Ground-state bootstrap of an anharmonic well in a magnetic field

A spinless particle of unit mass and charge moves in ℝ², with ħ = 1, in a uniform field B = 2 across the plane. H = ½(p − A)² + V, with A = ½B(−y, x) and
  V = −0.5(x² + y²) + 0.5(x² + y²)² + 0.25x².
Bound the ground energy E₀ on both sides.

Bounds, including those on V and trial energies, are rounded outwards (lower ones down, upper ones up). Widths, growth factors and percentages come from the printed numbers, and keep two significant digits.

Expanded,
  H = 0.5p_x² + 0.5p_y² − xp_y + yp_x + 0.5x⁴ + x²y² + 0.5y⁴ + 0.25x².
Means are averaged over the symmetries (x, y) → (−x, −y); y → −y with complex conjugation. The equations of motion are
  i[H, x] = p_x + y
  i[H, y] = p_y − x
  i[H, p_x] = p_y − 2x³ − 2xy² − 0.5x
  i[H, p_y] = −p_x − 2x²y − 2y³
and stationarity gives
  O = xy: ⟨xp_y⟩ + ⟨yp_x⟩ − ⟨x²⟩ + ⟨y²⟩ = 0
  O = xp_x: ⟨p_x²⟩ + ⟨xp_y⟩ + ⟨yp_x⟩ − 2⟨x⁴⟩ − 2⟨x²y²⟩ − 0.5⟨x²⟩ = 0
  O = yp_y: ⟨p_y²⟩ − ⟨xp_y⟩ − ⟨yp_x⟩ − 2⟨x²y²⟩ − 2⟨y⁴⟩ = 0
No operator lowers the ground energy, so ⟨O†[H, O]⟩ ≥ 0:
  O = x − iy: −⟨xp_y⟩ + ⟨yp_x⟩ + ⟨x²⟩ + ⟨y²⟩ + 1 ≥ 0
  O = p_x + ip_y: −⟨p_x²⟩ − ⟨p_y²⟩ + 2⟨x³p_y⟩ − 2⟨x²yp_x⟩ + 2⟨xy²p_y⟩ − 2⟨y³p_x⟩ + 0.5⟨xp_y⟩ + 4⟨x²⟩ + 4⟨y²⟩ + 0.25 ≥ 0
  O = p_x − ip_y: ⟨p_x²⟩ + ⟨p_y²⟩ − 2⟨x³p_y⟩ + 2⟨x²yp_x⟩ − 2⟨xy²p_y⟩ + 2⟨y³p_x⟩ − 0.5⟨xp_y⟩ + 4⟨x²⟩ + 4⟨y²⟩ + 0.25 ≥ 0
  O = p_x − ix: −⟨p_x²⟩ + ⟨xp_y⟩ − ⟨yp_x⟩ − 2⟨x⁴⟩ − 2⟨x²y²⟩ + 2.5⟨x²⟩ + ⟨y²⟩ + 0.75 ≥ 0
  O = p_y − iy: −⟨p_y²⟩ + ⟨xp_y⟩ − ⟨yp_x⟩ − 2⟨x²y²⟩ − 2⟨y⁴⟩ + ⟨x²⟩ + 3⟨y²⟩ + 0.5 ≥ 0
Products of x and p are Weyl-ordered.

The lowest Landau level and V ≥ −0.126, which a sum of squares proves, give E₀ ≥ 0.874. With mixed moments, H equals 1.01 + Σ v†Gv, where the positive pivots of G's Gaussian elimination show that it is a sum of squares:
  v = (x² + y², 1), G = [0.5, −0.388; −0.388, 0.32], pivots ≈ 0.50, 0.019
    v†Gv = 0.5x⁴ + x²y² + 0.5y⁴ − 0.776x² − 0.776y² + 0.32
  v = (p_y, ip_x, iy, x), G = [0.5, −0.375, −0.618, −0.5; −0.375, 0.5, 0.5, 0.712; −0.618, 0.5, 0.776, 0.675; −0.5, 0.712, 0.675, 1.026], pivots ≈ 0.50, 0.22, 0.0061, 0.0067
    v†Gv = 0.5p_x² + 0.5p_y² − xp_y + yp_x + 1.026x² + 0.776y² − 1.33
So E₀ ≥ 1.01.

By themselves, squares O†O with O above weight 2 add nothing, since their leading terms can't cancel. They count in the rows that impose both ⟨O†O⟩ ≥ 0 and ⟨O†[H, O]⟩ ≥ 0. The weights are 1 for x and y and 2 for each momentum. The table has the least and greatest ⟨H⟩ that the constraints allow, for all O up to a weight, from exactly checked semidefinite duals. The width between them is relative to E₀ − min V ≈ 1.37.

constraints | free moments | lower | upper | width | seconds
squares only | 9 | 1.03 | none | — | 0.02
both, weight 2 | 7 | 1.03 | 1.55 | 0.38 | 0.04
both, weight 3 | 15 | 1.2479 | 1.279 | 0.023 | 0.07
both, weight 4 | 24 | 1.2497909 | 1.249859 | 5.0×10⁻⁵ | 0.2
both, weight 5 | 39 | 1.24979341 | 1.24979348 | 5.1×10⁻⁸ | 1

A trial state with 46 oscillator states a mode gives E₀ ≤ 1.24979342. With constraints left out at weight 4, each bound's distance from the opposite end of the best interval, [1.24979341, 1.24979342], grows by the factor in brackets:

restriction | lower | upper
momenta appear in no product | 1.226 (×9400) | 1.55 (×4600)
no product of two momenta | 1.249735 (×23) | 1.25002 (×3.5)
no O above weight 2 mixes variables | 1.2441 (×2300) | 1.265 (×230)
⟨O†[H, O]⟩ ≥ 0 only to weight 3, stationarity kept | 1.2479 (×750) | 1.279 (×450)
⟨O†O⟩ only to weight 3 | 1.24961 (×73) | 1.2548 (×76)

With ⟨H⟩ at most the trial state's energy, the constraints bound other means, beside uncertified values.

mean of | certified at weight 4 | an optimum with squares only
L = xp_y − yp_x | [0.002703, 0.002719] | 0.020
x² + y² | [0.63050, 0.63056] | 0.77
x² − y² | [−0.04103, −0.04097] | −0.12
(x² + y²)² | [0.73674, 0.73676] | 0.59

The trial states (x + iy)ᵐ exp(−(x² + y²)/4v) have energies
  m = 0: 0.25/v + 0.25v + 4v² ≤ 1.269 at v = 0.3
  m = 1: 0.5/v − 1 + 0.5v + 12v² ≤ 1.862 at v = 0.27
At B = 0, weight 4 and a trial state put the ground energy in [0.910328, 0.910334], so the diamagnetic shift is in [0.33945941, 0.33946542]. Keeping the zero-field state adds B²⟨x² + y²⟩/8 ≈ 0.3694, which is 8.8% above the shift's upper bound. In other fields, at weight 4:

B | E₀ | ⟨xp_y − yp_x⟩
1 | [1.00042, 1.00068] | [0.0011, 0.0014]
3 | [1.611085, 1.611099] | [0.0048, 0.0049]
4 | [2.038305, 2.038308] | [0.0082, 0.0083]